Testing a local energy checked on a grid for a linear rotor in an axial field

(a) A linear rotor has H = L² + V with V = 2 cos θ + cos³θ, in units of its rotational constant. E₀ is its lowest energy with L_z = 1. Writing ψ = f(θ) sin θ e^(iϕ) turns H into −∇² + V on f, where ∇²f = f″ + 3f′ cot θ, with weight sin³θ, and V gains the constant 2. With c = cos θ ∈ [−1, 1] and the constant 2 included, V = c³ + 2c + 2. Let C be the least value of Hξ/ξ at c = −1/2, 0 and 1/2, where ξ > 0 stands for f and has −ξ′/ξ = (c² − 1/2) sin θ. Prove or refute the claim E₀ ≥ C.
(b) As in (a), with V = 2 cos θ + 6 cos³θ (which becomes 6c³ + 2c + 2) and −ξ′/ξ = (5c²/2 − 1/2) sin θ.
(c) As in (a), with V = 2 cos θ + 16 cos³θ (which becomes 16c³ + 2c + 2) and −ξ′/ξ = (−c − 1) sin θ.

Bounds are rounded outwards (lower ones down, upper ones up), and in the proof C is rounded towards E₀. Gaps and percentages come from the rounded numbers as printed.

(a) The local energy is c³ + 2c + 2 + (6c³ − 4c) − (−c⁶ + 2c⁴ − 5c²/4 + 1/4) = c⁶ − 2c⁴ + 7c³ + 5c²/4 − 2c + 7/4, with the values
  c = −1/2: 1/64 − 1/8 − 7/8 + 5/16 + 1 + 7/4 = 133/64
  c = 0: 7/4
  c = 1/2: 1/64 − 1/8 + 7/8 + 5/16 − 1 + 7/4 = 117/64
so C = 7/4 = 1.75. But as c → −1 it tends to 1 − 2 − 7 + 5/4 + 2 + 7/4 = −3, which is lower, so Barta's inequality with ξ does not give C.

Take f = 1 − c/2, so that f′ = (1/2) sin θ. Averaging over the normalized measure, ⟨cⁿ⁺²⟩/⟨cⁿ⟩ = (n + 1)/(n + 5) and odd moments vanish, so ⟨c²⟩ = 1/5 and ⟨c⁴⟩ = 3/35. Then
  norm = ⟨c²/4 − c + 1⟩ = 1/20 + 1 = 21/20
  kinetic = ⟨−c²/4 + 1/4⟩ = −1/20 + 1/4 = 1/5
  potential = ⟨c⁵/4 − c⁴ + 3c³/2 − 3c²/2 + 2⟩ = −3/35 − 3/10 + 2 = 113/70
and E₀ ≤ (1/5 + 113/70)/(21/20) = 254/147 < 1.728. That is less than C, so the claim is false.

A valid lower bound. For real W(θ), integrating ‖f′ + Wf‖² by parts gives H = A†A + U, with A = d/dθ + W and U = V + div W − W², where div W = W′ + 3W cot θ. As A†A ≥ 0, E₀ ≥ inf U, and a number lies under U if the difference can be written with no negative term. With W = a sin θ, U = c³ + a²c² + (4a + 2)c + 2 − a², and inf U is largest near a = −0.628. For W = −(5/8) sin θ,
  div W = −5c/2 and W² = 25/64 − 25c²/64
  U = c³ + 25c²/64 − c/2 + 103/64
  U − 3/2 = c³ + 25c²/64 − c/2 + 7/64 = (c + 1)[(c − 39/128)² + 271/16384] ≥ 0
so E₀ ≥ 3/2 = 1.5.

So 1.500 ≤ E₀ ≤ 1.728, a gap of 4.8% of the height above the bottom of the well (4.71). Numerically (uncertified) E₀ ≈ 1.7131. On the same scale the lower bound misses it by 4.5%, and the upper by 0.32%. C = 1.75 lies above the numerical E₀ by 0.78% of that scale.

(b) The local energy is 6c³ + 2c + 2 + (15c³ − 7c) − (−25c⁶/4 + 35c⁴/4 − 11c²/4 + 1/4) = 25c⁶/4 − 35c⁴/4 + 21c³ + 11c²/4 − 5c + 7/4, with the values
  c = −1/2: 25/256 − 35/64 − 21/8 + 11/16 + 5/2 + 7/4 = 477/256
  c = 0: 7/4
  c = 1/2: 25/256 − 35/64 + 21/8 + 11/16 − 5/2 + 7/4 = 541/256
so C = 7/4 = 1.75. But as c → −1 it tends to 25/4 − 35/4 − 21 + 11/4 + 5 + 7/4 = −14, which is lower, so Barta's inequality with ξ does not give C.

Take f = 1 − c, so that f′ = sin θ. Averaging over the normalized measure, ⟨cⁿ⁺²⟩/⟨cⁿ⟩ = (n + 1)/(n + 5) and odd moments vanish, so ⟨c²⟩ = 1/5 and ⟨c⁴⟩ = 3/35. Then
  norm = ⟨c² − 2c + 1⟩ = 1/5 + 1 = 6/5
  kinetic = ⟨−c² + 1⟩ = −1/5 + 1 = 4/5
  potential = ⟨6c⁵ − 12c⁴ + 8c³ − 2c² − 2c + 2⟩ = −36/35 − 2/5 + 2 = 4/7
and E₀ ≤ (4/5 + 4/7)/(6/5) = 8/7 < 1.15. That is less than C, so the claim is false.

A valid lower bound. With W = ac sin θ, U = a²c⁴ + 6c³ + (5a − a²)c² + 2c + 2 − a, and inf U is largest near a = 1.55. For W = (5c/3) sin θ,
  div W = 25c²/3 − 5/3 and W² = 25c²/9 − 25c⁴/9
  U = 25c⁴/9 + 6c³ + 50c²/9 + 2c + 1/3
  U − 56/729 = 25c⁴/9 + 6c³ + 50c²/9 + 2c + 187/729 = (c + 1/3)²[(25/9)(c + 56/75)² + 19/25] + 14c²/81 ≥ 0
so E₀ ≥ 56/729 > 0.07.

So 0.07 ≤ E₀ ≤ 1.15, a gap of 12% of the height above the bottom of the well (8.96). Numerically (uncertified) E₀ ≈ 0.961. On the same scale the lower bound misses it by 9.9%, and the upper by 2.1%. C = 1.75 lies above the numerical E₀ by 8.8% of that scale.

(c) The local energy is 16c³ + 2c + 2 + (−5c² − 4c + 1) − (−c⁴ − 2c³ + 2c + 1) = c⁴ + 18c³ − 5c² − 4c + 2, with the values
  c = −1/2: 1/16 − 9/4 − 5/4 + 2 + 2 = 9/16
  c = 0: 2
  c = 1/2: 1/16 + 9/4 − 5/4 − 2 + 2 = 17/16
so C = 9/16 > 0.56. But as c → −1 it tends to 1 − 18 − 5 + 4 + 2 = −16, which is lower, so Barta's inequality with ξ does not give C.

Take f = 1 − c, so that f′ = sin θ. Averaging over the normalized measure, ⟨cⁿ⁺²⟩/⟨cⁿ⟩ = (n + 1)/(n + 5) and odd moments vanish, so ⟨c²⟩ = 1/5 and ⟨c⁴⟩ = 3/35. Then
  norm = ⟨c² − 2c + 1⟩ = 1/5 + 1 = 6/5
  kinetic = ⟨−c² + 1⟩ = −1/5 + 1 = 4/5
  potential = ⟨16c⁵ − 32c⁴ + 18c³ − 2c² − 2c + 2⟩ = −96/35 − 2/5 + 2 = −8/7
and E₀ ≤ (4/5 − 8/7)/(6/5) = −2/7 < −0.28. That is less than C, so the claim is false.

A valid lower bound. With W = (bc + a) sin θ, U = b²c⁴ + (2ab + 16)c³ + (a² − b² + 5b)c² + (−2ab + 4a + 2)c − a² − b + 2, and inf U is largest near a = −1.33 and b = 2.15. For W = (11c/5 − 13/10) sin θ,
  div W = 11c² − 26c/5 − 11/5 and W² = −121c⁴/25 + 143c³/25 + 63c²/20 − 143c/25 + 169/100
  U = 121c⁴/25 + 257c³/25 + 157c²/20 + 63c/25 − 189/100
  U + 35/16 = (c + 1/3)²[(121/25)(c + 529/726)² + 1097/27225] + (3/400 − c/270) ≥ 0
so E₀ ≥ −35/16 > −2.19.

So −2.19 ≤ E₀ ≤ −0.28, a gap of 12% of the height above the bottom of the well (15.9). Numerically (uncertified) E₀ ≈ −2.054. On the same scale the lower bound misses it by 0.86%, and the upper by 11%. C ≈ 0.563 lies above the numerical E₀ by 16% of that scale.